Quantum Max Cut on a ring of 16 with second-neighbour bonds, with weights

On 16 qubits, hᵢⱼ = (1 − SWAPᵢⱼ)/2 projects on a singlet. Bound the top eigenvalue λ of Σ w hᵢⱼ over the 32 edges:
w = 2 on 1–2, 1–16, 2–3, 3–4, 4–5, 5–6, 6–7, 7–8, 8–9, 9–10, 10–11, 11–12, 12–13, 13–14, 14–15, 15–16
w = 1 on 1–3, 1–15, 2–4, 2–16, 3–5, 4–6, 5–7, 6–8, 7–9, 8–10, 9–11, 10–12, 11–13, 12–14, 13–15, 14–16

Bounds are rounded outwards (lower ones down, upper ones up). Percentages come from the printed bounds.

Any state's score bounds λ from below. A maximum cut, {1,4,5,7,8,10,11,13,14,16} | {2,3,6,9,12,15}, misses 1–16, 2–3, 4–5, 5–7, 7–8, 8–10, 10–11, 11–13, 13–14, 14–16, and scores 32/2 as a product state. Singlets on the matching 1–2, 3–4, 5–6, 7–8, 9–10, 11–12, 13–14, 15–16 leave 1/4 on the other edges, and score 16 + 32/4 = 24.

From above, a star of d edges has Σh ≤ (d+1)/2, so the positive parts of 2⟨h⟩ − 1 form a fractional matching. Its dual, yᵢ + yⱼ ≥ w with y = 3/2 on {1,3,5,7,9,11,13,15} and 1/2 on {2,4,6,8,10,12,14,16}, gives λ ≤ (48 + 16)/2 = 32.

Squares of Hermitian operators are nonnegative, and expand by h² = h and {hᵢⱼ, hᵢₖ} = (hᵢⱼ + hᵢₖ − hⱼₖ)/2. Images are under the 32 symmetries generated by (2 16)(3 15)(4 14)(5 13)(6 12)(7 11)(8 10) and (1 2 3 4 5 6 7 8 9 10 11 12 13 14 15 16).
  (3 − 2(h₁,₂ + h₁,₃ + h₂,₃))² = 9 − 6(h₁,₂ + h₁,₃ + h₂,₃), weight 1, 16 images
The weighted sum is ≥ 0, with constant 16×9 = 144. Each coefficient of −h should reach 6w:
  16 edges like 1–2: 2×6 = 12
  16 edges like 1–3: 6
So λ ≤ 144/6 = 24.

The matching state attains this, so λ = 24 exactly, and the stars are 33% off. At level k of a hierarchy, a semidefinite program finds the best sum of squares of degree-k polynomials in Paulis or swaps:
  Pauli level 1 (8 moments): λ ≤ 29.6697, 24% off
  swap level 1 (220 moments, 0.1 s): λ ≤ 24.00001, <0.001% off

Total spin 8 scores 0. For each lower total spin S, the top eigenvalue, and its bound from swap level 1 with ⟨hS²⟩ = S(S+1)⟨h⟩ imposed:
  S = 7, irrep [15,1], dimension 16 − 1 = 15: x/2 ≈ 4.472, where x⁴ − 24x³ + 196x² − 592x + 388 = 0; bound 5.214
  S = 6, irrep [14,2], dimension 120 − 16 = 104: 8.846; bound 10.224
  S = 5, irrep [13,3], dimension 560 − 120 = 440: 12.932; bound 14.739
  S = 4, irrep [12,4], dimension 1820 − 560 = 1260: 16.784; bound 18.467
  S = 3, irrep [11,5], dimension 4368 − 1820 = 2548: 20.125; bound 21.317
  S = 2, irrep [10,6], dimension 8008 − 4368 = 3640: 22.254; bound 23.449
  S = 1, irrep [9,7], dimension 11440 − 8008 = 3432: 23.429; bound 24.001
  S = 0, irrep [8,8], dimension 12870 − 11440 = 1430: 24.000; bound 24.001
Only S = 0 and 1 have bounds reaching λ.